Beyond T2 with three-electron density matrices: cyanogen iodide (ICN) with C–N at 1.7 Å, (8e, 7o)

The model geometry is linear, with these bond lengths in Å: C–I 2.00; C–N 1.16. From there C–N is set to 1.7 Å, the pieces moving rigidly. H is the Coulomb Hamiltonian of 8 electrons in the 7 natural orbitals of a ¹A₁ CASSCF/def2-SVP (core potential on I) solution, with 15 inner orbitals (8 a₁, 1 a₂, 3 b₁, 3 b₂) kept full. This finite model is defined by its integrals in double precision, and its lower bounds say nothing about the continuum.

Orbitals (C2v labels; main atomic weights):
1 (a₁): N 2sσ
2 (a₁): σ(C–N); N 2p 48%, C 2s 27%
3 (b₁), 4 (b₂): π(C–N); N 2p 56%, C 2p 42%
5 (b₁), 6 (b₂): π*(C–N); C 2p 53%, N 2p 44%
7 (a₁): σ*(C–N); N 2p 50%, C 2s 26%

The determinant Φ with occupations |2222000⟩ lies at −388.5262 hartree. E is H's lowest singlet eigenvalue, in millihartree (mEh) from there, and −E will be called the correlation energy. How much of the gap that the two-electron conditions leave do the four three-electron conditions close, and which of them matter?

Energy bounds are rounded outwards (lower ones down, upper ones up). The gaps and percentages that follow come from the printed numbers, except the last sentence's shares, which are rounded to add up to 100%.

⟨H⟩ is linear in the one- and two-electron density matrices (the moments), so its minimum under conditions that every state obeys is a lower bound, here certified in interval arithmetic. The minimizing moments are called the optimum. With annihilators a, occupations n = a†a and their total N, ⟨B†B⟩ ≥ 0 for any linear combination B of monomials aa (D), a†a† (Q) or a†a (G). For aaa (T1) or a†aa (T2), the three-electron terms cancel in ⟨B†B + BB†⟩ ≥ 0. The moments are spin-invariant, and obey the sum rules ⟨X(N − 8)⟩ = ⟨XS_z⟩ = 0 for X = 1 or a†a.

Full CI (142 ¹A₁ functions) gives a state Ψ with the leading weights |2222000⟩ 0.732, |2202200⟩ 0.060, |2220020⟩ 0.060, |2211110⟩ 0.052, |2112101⟩ 0.022, |2121011⟩ 0.022. Ψ proves E ≤ −258.833 and is numerically exact, so a lower bound's gap to that is its own slack. With two-electron moments alone:
conditions | E ≥ | gap | gap over −E | seconds
DQG | −277.09 | 18.257 | 7.1% | 0.1
DQG+T1 | −272.35 | 13.517 | 5.2% | 0.3
DQG+T1+T2 | −263.15 | 4.317 | 1.7% | 1.4

T1 and T2 each ask only that a sum of two squares be positive. With three-electron moments as further unknowns, each square can be held positive alone: ⟨B†B⟩ ≥ 0 for B of type aaa (D3) and a†a†a† (Q3), which add up to T1, and a†aa (E3) and a†a†a (F3), which add up to T2. The sum rules, now also with X = a†a†aa, tie the 56 electron triples to the 28 pairs. The unknowns grow from 209 to 2,027, and the new conditions are matrices of these sizes, by spatial symmetry.
operators | a₁ | a₂ | b₁ | b₂
D3, Q3, spin 1/2 | 32 | 24 | 28 | 28
D3, Q3, spin 3/2 | 7 | 12 | 8 | 8
E3, F3, spin 1/2 | 99 | 72 | 86 | 86
E3, F3, spin 3/2 | 39 | 36 | 36 | 36

Each line below adds some of them to DQG+T1+T2. An eigenvalue is the least value of a condition's mean square over B with coefficients of norm 1, and the last column has those below −10⁻⁵ of the conditions left out, at the optimum found. That optimum is uncertified. Its three-electron moments do not enter ⟨H⟩ and need not be unique, so one violated inequality can sometimes be mended at no cost, even where the whole condition cannot.
added | E ≥ | gap over −E | share of the DQG+T1+T2 gap closed | seconds | eigenvalues
D3 and Q3 | −263.14 | 1.7% | 0.2% | 7.9 | E3 −0.020, F3 −0.021
E3 | −260.204 | 0.53% | 68% | 12 | D3 −0.00003, Q3 −0.0013, F3 −0.0022
F3 | −259.708 | 0.34% | 80% | 9.8 | D3 −0.00040, Q3 −0.00006, E3 −0.0012
E3 and F3 | −259.493 | 0.25% | 85% | 14 | Q3 −0.00009
all four | −259.484 | 0.25% | 85% | 13 | –

With D3 and Q3, the optimum violates F3, for example on orbitals 2 [σ(C–N)], 3 [π(C–N)] and 5 [π*(C–N)]. Take B₁ = a†₂↑a†₅↑a₃↓ and B₂ = a†₂↑a†₃↑a₅↓.
rounded mean of | Ψ | optimum
B₁†B₁ = (1−n₂↑)n₃↓(1−n₅↑) = n₃↓ − n₂↑n₃↓ − n₃↓n₅↑ + n₂↑n₃↓n₅↑ | 0.0249 | 0.0281
B₂†B₂ = (1−n₂↑)(1−n₃↑)n₅↓ | 0.0078 | 0.0044
B₁†B₂ = −(1−n₂↑)a†₃↑a†₃↓a₅↓a₅↑ | 0.0129 | 0.0126
In the last column the cross term's size exceeds the Cauchy–Schwarz limit √(0.0281×0.0044) = 0.0111. For B = B₁ − 2B₂, ⟨B†B⟩ = 0.0281 + 4×0.0044 − 4×0.0126 = −0.0047, against 0.0045 in Ψ. T2 lets this pass, because the optimum's ⟨BB†⟩ is about 2.4, which makes up for it. Imposing this 2×2 block alone gains next to nothing.

With E3, the optimum violates F3, for example on orbitals 1 [N 2sσ], 2 [σ(C–N)] and 3 [π(C–N)]. For B = a†₁↑a†₂↑a₃↓, B†B = (1−n₁↑)(1−n₂↑)n₃↓ = n₃↓ − n₁↑n₃↓ − n₂↑n₃↓ + n₁↑n₂↑n₃↓ has the mean 0.00009 in Ψ, but −0.00003 in that optimum. T2 lets this pass, because the optimum's ⟨BB†⟩ is about 0.10, which makes up for it. Imposing this inequality alone gains next to nothing.

The optima can be compared with Ψ. In this selection, n with no arrow counts both spins, and S is an orbital's spin.
rounded mean of | Ψ | all four | DQG+T1+T2 | DQG
n₁ | 1.993 | 1.993 | 1.992 | 1.987
n₂ | 1.901 | 1.900 | 1.898 | 1.896
n₃, n₄ | 1.748 | 1.747 | 1.744 | 1.754
n₅, n₆ | 0.254 | 0.256 | 0.259 | 0.251
n₇ | 0.100 | 0.102 | 0.104 | 0.106
a†₅↑a†₅↓a₃↓a₃↑ | −0.257 | −0.257 | −0.255 | −0.255
a†₇↑a†₇↓a₂↓a₂↑ | −0.124 | −0.124 | −0.126 | −0.126
a†₇↑a†₇↓a₁↓a₁↑ | −0.033 | −0.033 | −0.034 | −0.057
S₃·S₄ | −0.040 | −0.040 | −0.044 | −0.045
S₅·S₇ | −0.019 | −0.019 | −0.021 | −0.018

So −259.484 ≤ E ≤ −258.833. The three-electron conditions divide the gap by about 4.317/0.651 = 6.6, for 9.3 times the run time. What is left is the sum of the certificate's squares in Ψ. In the one found, before rounding, F3 holds 63%, E3 holds 34% and Q3 holds 3%.